Choosing N-representability conditions beyond P, Q and G: 5 electrons in 6 orbitals of the radical [CH]=BS with its B–C–H4 angle at 95°

The radical CH₂BS (SMILES [CH]=BS), with its B–C–H4 angle set to 95°. It lies in the xy plane. Bond lengths in Å: C–B 1.34. We keep 5 electrons in 6 localized ROHF/cc-pVDZ orbitals of the doublet, and freeze the other 24. Filled in the mean field: 1 = σ(C–B), 2 = sp(C). Half filled: 3 = πz(C–B). Empty: 4 = π*(C–B), 5 = πz*(C–B), 6 = σ*(C–B).

H = Σ h_pq E_pq + ½ Σ (pq|rs)(E_pq E_rs − δ_qr E_ps), where E_pq = a_p†a_q + b_p†b_q, and a and b annihilate up and down electrons. Our bounds are for this finite model, defined by these rounded integrals, with h_pq = h_qp, (pq|rs) = (qp|rs) = (rs|pq) and all others zero. Repulsion integrals under 8 were replaced by their mean field. All energies are in millihartree.
h11 = −2829, h22 = −2184, h33 = −2074, h44 = −1688, h55 = −1698, h66 = −1526, h12 = −32, h14 = −27, h16 = −250, h24 = −144, h26 = −50, h35 = −279, h46 = −43
(11|11) = 704, (11|22) = 445, (11|33) = 490, (11|44) = 455, (11|55) = 466, (11|66) = 621, (22|22) = 538, (22|33) = 406, (22|44) = 361, (22|55) = 388, (22|66) = 449, (33|33) = 436, (33|44) = 369, (33|55) = 415, (33|66) = 466, (44|44) = 451, (44|55) = 401, (44|66) = 449, (55|55) = 440, (55|66) = 465, (66|66) = 597
(12|12) = 37, (13|13) = 71, (14|14) = 29, (15|15) = 24, (16|16) = 117, (23|23) = 29, (24|24) = 66, (25|25) = 34, (26|26) = 32, (34|34) = 10, (35|35) = 108, (36|36) = 28, (45|45) = 18, (46|46) = 39, (56|56) = 40
(11|12) = −28, (11|16) = 56, (11|24) = 17, (11|26) = 39, (11|35) = 42, (11|46) = 22, (22|12) = 20, (22|14) = 30, (22|16) = 75, (22|24) = 88, (22|26) = −20, (22|35) = 110, (33|12) = −8, (33|16) = 43, (33|24) = 22, (33|26) = 18, (33|35) = 58, (44|12) = −17, (44|14) = −8, (44|16) = −23, (44|24) = −20, (44|26) = 33, (44|35) = −18, (55|12) = −13, (55|16) = 12, (55|26) = 24, (55|35) = 17, (66|12) = −27, (66|16) = 57, (66|24) = 16, (66|26) = 27, (66|35) = 45
(12|16) = 22, (12|24) = 33, (12|35) = 24, (12|46) = 23, (13|23) = 14, (13|25) = 30, (13|45) = 8, (13|56) = 48, (14|16) = 20, (14|24) = 9, (14|35) = 17, (14|46) = −20, (15|23) = 14, (15|36) = 25, (16|24) = 50, (16|26) = −19, (16|35) = 84, (23|25) = 24, (23|36) = 11, (23|45) = 12, (24|26) = −20, (24|35) = 55, (24|46) = 15, (25|34) = 10, (25|56) = 19, (26|35) = −23

How cheaply can we bound the energy E of the lowest doublet to within 2? The variational 2-RDM (two-electron reduced density matrix) lower bound, or bootstrap, is a semidefinite program. Its unknowns are the one- and two-body moments (expectation values), and it minimizes ⟨H⟩ under conditions that the true state meets. The moments that it finds, the minimizer, need not be those of any state. They can be taken real, and averaged over spin rotations and the changes of orbitals' signs that leave H unchanged. For an open shell, averaging over rotations makes the program smaller but the bound weaker. We start with the sum rules ⟨N⟩ = 5, ⟨E_pq N⟩ = 5⟨E_pq⟩ and ⟨S²⟩ = ¾, and with ⟨O†O⟩ ≥ 0 for every O that removes two electrons (the P condition), adds two (Q) or moves one (G). At each step we try further conditions, going on to larger ones, up to a limit, if none gains much. We shortlist them by their results, and from that list keep the cheapest that meets the target, or else the cheapest that gains at least two thirds as much as the best.

For orbital 1, say, α1 = a1†a1, β1 = b1†b1, α1′ = 1 − α1, n1 = E11, m1 = 2 − n1, q1 = n1 − 1, S1 is its spin, and z1, s1 and d1 project on zero, single and double occupation. A configuration lists the number of electrons in each orbital. The upper bound comes from a truncated configuration-interaction (CI) trial state, here CISD (up to two electrons moved from 221000), at −7494.35. Its main configurations, with their weights rounded down, are 221000 96.9%, 210110 0.68%, 201200 0.45%, 211100 0.44%, 120011 0.31%, 111101 0.25%. We build several such states with the help of full CI, which is affordable here, and pick one with a small error. Full CI also guides the search, by showing how much is left to gain. Numbers are computed in floating point unless they are called proved. Proved bounds are rounded outwards. Unproved energies and gains can be off by 1 in their last digit, as we round them so that they add up. Working uses the printed numbers, an expectation value given without working uses the unrounded moments, and a 0 may be a small number rounded.

Step 1. P, Q and G give −7505.92, which leaves a gap of 11.57. We show a few of the moments, rounded, in units of 10⁻⁴. We mostly pick ones that differ a lot from the trial state's, or that a test below depends on.
moment | meaning | trial state | minimizer
d5 | πz*(C–B) doubly occupied | 18 | 78
m2 | holes in sp(C) | 328 | 749
q3 | excess electrons in πz(C–B) | −76 | 131
z1 | σ(C–B) empty | 25 | 67
m1n6 | holes in σ(C–B) times electrons in σ*(C–B) | 135 | 249
S1·S3 | spin correlation of σ(C–B) and πz(C–B) | −1 | −41
E51E63 | electrons from σ(C–B) to πz*(C–B) and from πz(C–B) to σ*(C–B) | 95 | −378
Against the trial state, the minimizer changes the terms of H that move no electrons by +18.8. Among the others, it saves most on moving two electrons from σ(C–B) and πz(C–B) to πz*(C–B) and σ*(C–B) (−4.7), then an electron from πz(C–B) to πz*(C–B) (−4.1), then a pair from σ(C–B) to σ*(C–B) (−3.6).

Erdahl's T1 condition is ⟨O†O + OO†⟩ ≥ 0 for any sum O of products of three annihilators. The three-body terms cancel. T2 is like T1, but for products of a creator followed by two annihilators. The negative eigenvalues of the whole T1 matrix, over spin orbitals, add up to −1475 in those units, with most weight on products of the orbitals 335 (11%), 234 (9%), 126 (8%) and 235 (7%). Those of T2 add up to −6475, led by 3†16 (4%), 5†25 (4%), 2†16 (3%) and 5†16 (3%).

To find the numbered tests, we scan thousands of simple inequalities at the minimizer, and pick a few that it breaks, favouring short ones with a large estimated gain. For contrast, we sometimes add one that it meets.

(1) An odd number of electrons in σ(C–B), πz(C–B) and σ*(C–B) leaves a net spin. With Y = m1 + q3 − n6 and T = S1 + S3 + S6, Y + 2Tz is odd, so its square is at least 1, and averaging over rotations gives 3Y² + 4T² ≥ 3.
⟨Y²⟩ = ⟨1 + m1 + n6 + 2 z1 − s3 + 2 d6 + 2 m1q3 − 2 m1n6 − 2 q3n6⟩ = 10000 + 186 + 158 + 2(67) − 9756 + 2(44) + 2(−58) − 2(249) − 2(−11) = 218
⟨T²⟩ = ⟨¾ s1 + ¾ s3 + ¾ s6 + 2 S1·S3 + 2 S1·S6 + 2 S3·S6⟩ = ¾(51) + ¾(9756) + ¾(70) + 2(−41) + 2(−33) + 2(−2) ≈ 7256
⟨3Y² + 4T² − 3⟩ = 3(218) + 4(7256) − 30000 = −322, which is impossible. The trial state gives 441. Mixing in 322/763 ≈ 42% of the trial state would repair it, so alone it can close at most that much of the gap.

(2) This tests the amplitude for moving two electrons from πz(C–B) and σ*(C–B) to π*(C–B) and πz*(C–B) with the T2 operators u = b1†a1a3, v = b5†a3a5 and w = b6†a4a5, writing (u,v) for ⟨u†v + vu†⟩.
(u,u) = ⟨α1β1′α3 + α1′β1α3′⟩ = ⟨½ m1 − z1 + ⅔ S1·S3⟩ = ½(186) − 67 + ⅔(−41) ≈ −1.3, which is already impossible
(v,v) = ⟨α3α5β5′ + α3′α5′β5⟩ = ⟨½ n5 − d5 + ⅔ S3·S5⟩ = ½(256) − 78 + ⅔(−46) ≈ 19.3
(w,w) = ⟨α4α5β6′ + α4′α5′β6⟩ = ⟨½ n6 + ¼ n4n5 − ¼ n4n6 − ¼ n5n6 + ⅓ S4·S5 + ⅓ S4·S6 + ⅓ S5·S6⟩ = ½(158) + ¼(210) − ¼(35) − ¼(138) + ⅓(−41) + ⅓(−12) + ⅓(−43) ≈ 56
(u,v) = ⟨a1†b5†b1a5⟩ = ⟨−⅔ S1·S5⟩ = −⅔(29) ≈ −19.3
(u,w) = 0
(v,w) = ⟨−a4†b5†b6a3⟩ = ⟨−⅓ E43E56 − ⅙ E53E46⟩ = −⅓(112) − ⅙(−1) ≈ −37
For O = 2u + 2v + w, (O,O) = 4(−1.3) + 4(19.3) + 56 + 8(−19.3) + 4(0) + 4(−37) ≈ −174, which is impossible. The trial state gives 395. So alone it can close at most 174/569 ≈ 31% of the gap.

(3) W = S1·S3 − 3 S1·S5 vanishes unless σ(C–B) has an unpaired electron. If only orbital 3 has one too, W ≥ −¾, and if only 5 has, W ≥ −¾. If both have, W is −½ in the quartet and ½ ± ½√13 in the doublets. So, rounding down, W ≥ −(11/8) s1.
⟨(11/8) s1 + S1·S3 − 3 S1·S5⟩ = (11/8)(51) + (−41) − 3(29) ≈ −58, which is impossible. The trial state gives 71. So alone it can close at most 58/129 ≈ 45% of the gap.

T2′ extends T2 by letting each of its two squares add its own single annihilators, on any of the same orbitals, to O. Braces limit O to some orbitals. Three sets in braces give the orbitals for each of O's three factors. Doublet or quartet limits O to that spin. We can ask that a few orbitals have a positive reduced density matrix, with only the electron numbers and spins that the other orbitals can complete. Its higher moments are new unknowns, shared with any other condition on those orbitals.
A condition's cost is its number of Lagrange multipliers: one for an equation or inequality, and r(r + 1)/2 for each spin block with r rows, which makes 2034 for P, Q and G. Its least eigenvalue is that of its matrix at the current minimizer, in the moments' units, with a row for each distinct product of operators. Its gain is the rise in the bound when we add it and solve again. A density matrix has a row for each allowed state. Higher moments are chosen to make the least eigenvalue as large as possible, even where kept conditions share them.
To search for good orbitals for a type of condition, we estimate the gains of many choices, solve with up to three of the most promising, and list the best. Other candidates may just take the orbitals of a numbered test. In all we solve with 29 conditions, and list 12. From a long list like this one we also drop some at random, but never the best of all.
condition | cost | least eigenvalue | gain
(1) alone | 1 | – | 0.05
(3) alone | 1 | – | 0.09
(2) alone | 1 | – | 0.17
(2) with any coefficients | 6 | −20 | 0.18
(1) for every choice of orbitals | 60 | – | 0.05
density matrix of {1,3,5} | 104 | −2.1 | 0.25
quartet T2 on {1,2,4,6} | 300 | −26 | 0.71
T2′ on {1,6}†{1,6}{3,5} | 336 | −32 | 0.28
T1 on {1,3}{1,2,3,5}{2,3,5,6} | 510 | −77 | 1.22
density matrix of {1,2,4,6} | 846 | −1.1 | 2.90
T1 on {2,3,4,5,6} | 875 | −83 | 1.86
quartet T2 on {2,3,4,5,6}†{1,4,5,6}{2,4,5,6} | 1275 | −42 | 2.27
We keep the density matrix of {1,2,4,6}, and the gap falls to 8.67.

Step 2.
moment | meaning | trial state | minimizer
m2 | holes in sp(C) | 328 | 672
q3 | excess electrons in πz(C–B) | −76 | 89
m1n5 | holes in σ(C–B) times electrons in πz*(C–B) | 60 | 177
S1·S5 | spin correlation of σ(C–B) and πz*(C–B) | 12 | 26
E51E63 | electrons from σ(C–B) to πz*(C–B) and from πz(C–B) to σ*(C–B) | 95 | −249

The negative eigenvalues of T1 add up to −993, led by 234 (13%), 125 (10%), 156 (9%) and 335 (8%). Those of T2 add up to −4092, led by 5†25 (5%), 3†16 (4%), 5†35 (3%) and 6†25 (3%).

(4) An odd number of electrons in σ(C–B), πz*(C–B) and σ*(C–B) leaves a net spin. With Y = m1 − n5 − n6 + 1 and T = S1 + S5 + S6, Y + 2Tz is odd, so 3Y² + 4T² ≥ 3.
⟨Y²⟩ = ⟨1 + 3 m1 − n5 − n6 + 2 z1 + 2 d5 + 2 d6 − 2 m1n5 − 2 m1n6 + 2 n5n6⟩ = 10000 + 3(175) − 235 − 148 + 2(48) + 2(78) + 2(30) − 2(177) − 2(202) + 2(83) = 9862
⟨T²⟩ = ⟨¾ s1 + ¾ s5 + ¾ s6 + 2 S1·S5 + 2 S1·S6 + 2 S5·S6⟩ = ¾(78) + ¾(78) + ¾(88) + 2(26) + 2(−42) + 2(−46) = 59
⟨3Y² + 4T² − 3⟩ = 3(9862) + 4(59) − 30000 = −178, which is impossible. The trial state gives 268.

(5) Let T = S3 + S5 + S6, the spin of πz(C–B), πz*(C–B) and σ*(C–B), and X = s3 − s5 − s6. If just 3 is singly occupied, X = 1 and a spin is left over, so T² ≥ ¾. Otherwise X ≤ 0. So T² ≥ ¾X.
⟨T² − ¾X⟩ = ⟨(3/2) s5 + (3/2) s6 + 2 S3·S5 + 2 S3·S6 + 2 S5·S6⟩ = (3/2)(78) + (3/2)(88) + 2(−34) + 2(−3) + 2(−46) = 83, so it holds. The trial state gives 291.

(6) The spin of πz*(C–B) can couple to σ(C–B) only while that holds one electron, and S1·S5 is −¾ in a singlet and ¼ in a triplet. So S1·S5 ≤ ¼ s1.
⟨¼ s1 − S1·S5⟩ = ¼(78) − 26 = −6.5, which is impossible. The trial state gives 7.9.

(7) This tests the spins and occupations of σ(C–B), πz*(C–B) and σ*(C–B) with the T1 operators u = a1b5a6 and v = b1a5a6.
(u,u) = ⟨α1β5α6 + α1′β5′α6′⟩ = ⟨½ m1 − ¼ m1n5 − ¼ m1n6 + ¼ n5n6 − ⅓ S1·S5 + ⅓ S1·S6 − ⅓ S5·S6⟩ = ½(175) − ¼(177) − ¼(202) + ¼(83) − ⅓(26) + ⅓(−42) − ⅓(−46) ≈ 6.2
(v,v) = ⟨β1α5α6 + β1′α5′α6′⟩ = ⟨½ m1 − ¼ m1n5 − ¼ m1n6 + ¼ n5n6 − ⅓ S1·S5 − ⅓ S1·S6 + ⅓ S5·S6⟩ = ½(175) − ¼(177) − ¼(202) + ¼(83) − ⅓(26) − ⅓(−42) + ⅓(−46) = 3.5
(u,v) = ⟨−a1†b5†b1a5⟩ = ⟨⅔ S1·S5⟩ = ⅔(26) ≈ 17.3
For O = u − v, (O,O) = 6.2 + 3.5 − 2(17.3) = −24.9, which is impossible. The trial state gives 24.9.

We solve with 14 conditions, and list 9.
condition | cost | least eigenvalue | gain
density matrix of {1,5} | 15 | −3.4 | 0.05
(7) for every choice of orbitals | 60 | – | 0.09
density matrix of {1,5,6} | 104 | −0.91 | 0.34
quartet T2 on {3,4,5,6} | 300 | −30 | 0.57
density matrices of {1,2,5}, {1,4,5} and {3,4,5} | 312 | −3.9 | 0.67
T2′ on {5,6}†{1,2}{5,6} | 336 | −23 | 0.25
T1 on {1,2,3,4,5} | 875 | −68 | 1.64
T1 on {3,5}{2,4,5,6}{1,2,3,4,6} | 1264 | −74 | 2.39
quartet T2 on {2,3,4,5,6}†{1,4,5,6}{2,4,5,6} | 1275 | −31 | 1.26
We keep T1 on {1,2,3,4,5}, and the gap falls to 7.03.

Step 3.
moment | meaning | trial state | minimizer
m2 | holes in sp(C) | 328 | 612
q3 | excess electrons in πz(C–B) | −76 | 82
m1n5 | holes in σ(C–B) times electrons in πz*(C–B) | 60 | 151
m2n5 | holes in sp(C) times electrons in πz*(C–B) | 181 | 296
E51E63 | electrons from σ(C–B) to πz*(C–B) and from πz(C–B) to σ*(C–B) | 95 | −318

The negative eigenvalues of T1 add up to −463, led by 234 (15%), 156 (13%), 136 (11%) and 235 (8%). Those of T2 add up to −2360, led by 3†16 (5%), 6†36 (5%), 5†25 (4%) and 6†25 (4%).

(8) This tests the amplitude for moving an electron from sp(C) to σ*(C–B) with the T2 operators u = b6†a2a5, v = b6†a3a4, w = b5†a2a6 and x = b3†a3a5.
(u,u) = ⟨α2α5β6′ + α2′α5′β6⟩ = ⟨½ n5 − ¼ m2n5 + ¼ m2n6 − ¼ n5n6 + ⅓ S2·S5 + ⅓ S2·S6 + ⅓ S5·S6⟩ = 29
(v,v) = ⟨α3α4β6′ + α3′α4′β6⟩ = ⟨¼ n4 + ¼ n6 + ¼ q3n4 − ¼ q3n6 − ¼ n4n6 + ⅓ S3·S4 + ⅓ S3·S6 + ⅓ S4·S6⟩ = 96
(w,w) = ⟨α2β5′α6 + α2′β5α6′⟩ = ⟨½ n6 + ¼ m2n5 − ¼ m2n6 − ¼ n5n6 + ⅓ S2·S5 + ⅓ S2·S6 + ⅓ S5·S6⟩ = 81
(x,x) = ⟨α3β3′α5 + α3′β3α5′⟩ = ⟨½ s3 + ⅔ S3·S5⟩ = 4862
(u,v) = ⟨a3†a4†a5a2⟩ = ⟨⅙ E32E45 − ⅙ E42E35⟩ = −40
(u,w) = ⟨−a6†b6†b5a5⟩ = ⟨−½ E65²⟩ = −33
(u,x) = ⟨−a3†b6†b3a2⟩ = ⟨−⅙ E62 − ⅙ E62q3 − ⅓ E32E63⟩ = 287
(v,w) = 0
(v,x) = ⟨−a5†b6†b3a4⟩ = ⟨−⅙ E53E64 − ⅓ E63E54⟩ = 1
(w,x) = 0
For O = 18u + 7v + 6w − x, (O,O) = 324(29) + 49(96) + 36(81) + 4862 + 252(−40) + 216(−33) − 36(287) + 84(0) − 14(1) − 12(0) = −5676, which is impossible. The trial state gives 11499. So alone it can close at most 5676/17175 ≈ 33% of the gap.

(9) This tests the amplitude for moving an electron from π*(C–B) to σ*(C–B) with the T1 operators u = a1a5a6, v = a1a4a5 and w = a2a5a6.
(u,u) = ⟨α1α5α6 + α1′α5′α6′⟩ = ⟨½ m1 − ¼ m1n5 − ¼ m1n6 + ¼ n5n6 + ⅓ S1·S5 + ⅓ S1·S6 + ⅓ S5·S6⟩ = −5, which is already impossible
(v,v) = ⟨α1α4α5 + α1′α4′α5′⟩ = ⟨½ m1 − ¼ m1n4 − ¼ m1n5 + ¼ n4n5 + ⅓ S1·S4 + ⅓ S1·S5 + ⅓ S4·S5⟩ = 61
(w,w) = ⟨α2α5α6 + α2′α5′α6′⟩ = ⟨½ m2 − ¼ m2n5 − ¼ m2n6 + ¼ n5n6 + ⅓ S2·S5 + ⅓ S2·S6 + ⅓ S5·S6⟩ = 204
(u,v) = ⟨a6†a4α1′ − a6†a4α5⟩ = ⟨⅙ E64m1 − ⅙ E64n5 + ⅙ E61E14 + ⅙ E54E65⟩ = 14
(u,w) = ⟨−a2†a1 + a2†a1α5 + a2†a1α6⟩ = ⟨−½ E21 + ⅙ E21n5 + ⅙ E21n6 − ⅙ E51E25 − ⅙ E61E26⟩ = −7
(v,w) = ⟨−a2†a6†a4a1⟩ = ⟨−⅙ E21E64 + ⅙ E61E24⟩ = 61
For O = 7u − 2v + w, (O,O) = 49(−5) + 4(61) + 204 − 28(14) + 14(−7) − 4(61) = −531, which is impossible. The trial state gives 574. So alone it can close at most 531/1105 ≈ 48% of the gap.

We solve with 14 conditions, and list 8.
condition | cost | least eigenvalue | gain
(8) alone | 1 | – | 0.10
(9) alone | 1 | – | 0.06
density matrices of {1,2,3}, {1,2,5}, {1,5,6} and {2,3,6} | 416 | −1.4 | 0.21
density matrix of {1,2,3,6} | 846 | −0.78 | 1.37
T1 on {1,2,3,5,6} | 875 | −31 | 0.78
T1 on {3,5}{2,4,5,6}{1,2,3,4,6} | 1264 | −48 | 1.15
T1 on {1,2,3}{1,2,3,5}{1,2,3,4,6} | 1264 | −30 | 1.21
quartet T2 on {1,2,3,5,6} | 1275 | −20 | 0.70
We keep the density matrix of {1,2,3,6}, and the gap falls to 5.66.

Step 4.
moment | meaning | trial state | minimizer
d5 | πz*(C–B) doubly occupied | 18 | 63
m2 | holes in sp(C) | 328 | 617
q3 | excess electrons in πz(C–B) | −76 | 105
S5·S6 | spin correlation of πz*(C–B) and σ*(C–B) | −13 | −43
E51E63 | electrons from σ(C–B) to πz*(C–B) and from πz(C–B) to σ*(C–B) | 95 | −312
Against the trial state, the minimizer changes the terms of H that move no electrons by +11.8. Among the others, it saves most on moving two electrons from σ(C–B) and πz(C–B) to πz*(C–B) and σ*(C–B) (−3.5), then an electron from πz(C–B) to πz*(C–B) (−2.3), then two electrons from σ(C–B) and sp(C) to πz(C–B) and πz*(C–B) (−1.6).

The negative eigenvalues of T1 add up to −294, led by 156 (14%), 135 (11%), 126 (10%) and 234 (9%). Those of T2 add up to −1642, led by 5†25 (8%), 5†15 (5%), 5†35 (4%) and 5†45 (4%).

(10) This tests the amplitude for moving two electrons from sp(C) and πz(C–B) to π*(C–B) and πz*(C–B) with the T2 operators u = b5†a2a5, v = b6†a2a6, w = b5†a3a4 and x = b3†a4a5.
(u,u) = ⟨α2α5β5′ + α2′α5′β5⟩ = ⟨½ n5 − d5 + ⅔ S2·S5⟩ = 39
(v,v) = ⟨α2α6β6′ + α2′α6′β6⟩ = ⟨½ n6 − d6 + ⅔ S2·S6⟩ = 47
(w,w) = ⟨α3α4β5′ + α3′α4′β5⟩ = ⟨¼ n4 + ¼ n5 + ¼ q3n4 − ¼ q3n5 − ¼ n4n5 + ⅓ S3·S4 + ⅓ S3·S5 + ⅓ S4·S5⟩ = 101
(x,x) = ⟨β3′α4α5 + β3α4′α5′⟩ = ⟨½ + ½ q3 − ¼ n4 − ¼ n5 − ¼ q3n4 − ¼ q3n5 + ¼ n4n5 + ⅓ S3·S4 + ⅓ S3·S5 + ⅓ S4·S5⟩ = 4973
(u,v) = ⟨−a5†b6†b5a6⟩ = ⟨⅔ S5·S6⟩ = −29
(u,w) = ⟨a3†a4†a5a2⟩ = ⟨⅙ E32E45 − ⅙ E42E35⟩ = −41
(u,x) = ⟨−a4†b5†b3a2⟩ = ⟨−⅓ E42E53 − ⅙ E52E43⟩ = 368
(v,w) = 0
(v,x) = 0
(w,x) = ⟨a5†b5†b3a3⟩ = ⟨½ E53²⟩ = −68
For O = 15u + 8v + 5w − x, (O,O) = 225(39) + 64(47) + 25(101) + 4973 + 240(−29) + 150(−41) − 30(368) + 80(0) − 16(0) − 10(−68) = −4189, which is impossible. The trial state gives 8557. So alone it can close at most 4189/12746 ≈ 33% of the gap.

We solve with 22 conditions, and list 11.
condition | cost | least eigenvalue | gain
(10) alone | 1 | – | 0.04
density matrix of {1,2,3,5} | 846 | −0.77 | 1.14
T1 on {1,2,3,5,6} | 875 | −18 | 0.35
T1 on {1,6}{1,2,3,4}{1,2,3,4,5} | 1082 | −19 | 0.63
T2′ on {1,5,6}†{2,3}{1,5,6} | 1252 | −12 | 0.07
quartet T2 on {2,3,4,5,6} | 1275 | −26 | 0.32
all of T1 | 2695 | −23 | 1.15
T2′ on {1,2,3,5} | 2928 | −20 | 0.15
T2 on {1,5,6}†{2,3,5,6}{1,2,3,5,6} | 3093 | −17 | 0.19
quartet T2 | 4095 | −30 | 1.02
T2′ on {1,3,4,5,6}†{1,2,3,5,6}{2,3,4,5,6} | 19503 | −96 | 2.59
We keep T2′ on {1,3,4,5,6}†{1,2,3,5,6}{2,3,4,5,6}, and the gap falls to 3.07.

We stop here, as the conditions have grown too costly.

These four additions cost 22070, and fall short of the target. Leaving out each addition in turn would lose 0.16, 0.11, 0.10 and 2.59. For comparison, P, Q and G would leave 5.96 with all of T1 at a cost of 2695, or 1.67 with all of T2′ at a cost of 30201.

For the member of the multiplet with Sz = S, which S₊ annihilates, instead of the average over rotations, P, Q and G alone would cost 5772 and leave an energy gap of 5.21.

For the conditions that we kept, the Lagrange multipliers write H as a constant plus terms with nonnegative expectation values (a sum-of-squares certificate, too long to print). Rounding them and the trial state, checking in exact arithmetic and rounding the result outwards proves −7497.43 ≤ E ≤ −7494.35.
Evaluating the certificate in the trial state shows where the remaining gap is, rounded so as to add up: 0.14 in P, 0.15 in Q, 1.06 in G, 0.22 in the density matrix of {1,2,4,6}, 0.09 in T1 on {1,2,3,4,5}, 0.04 in the density matrix of {1,2,3,6} and 1.37 in T2′ on {1,3,4,5,6}†{1,2,3,5,6}{2,3,4,5,6}. Full CI gives −7495.71, so 1.36 of the gap is the trial state's own error.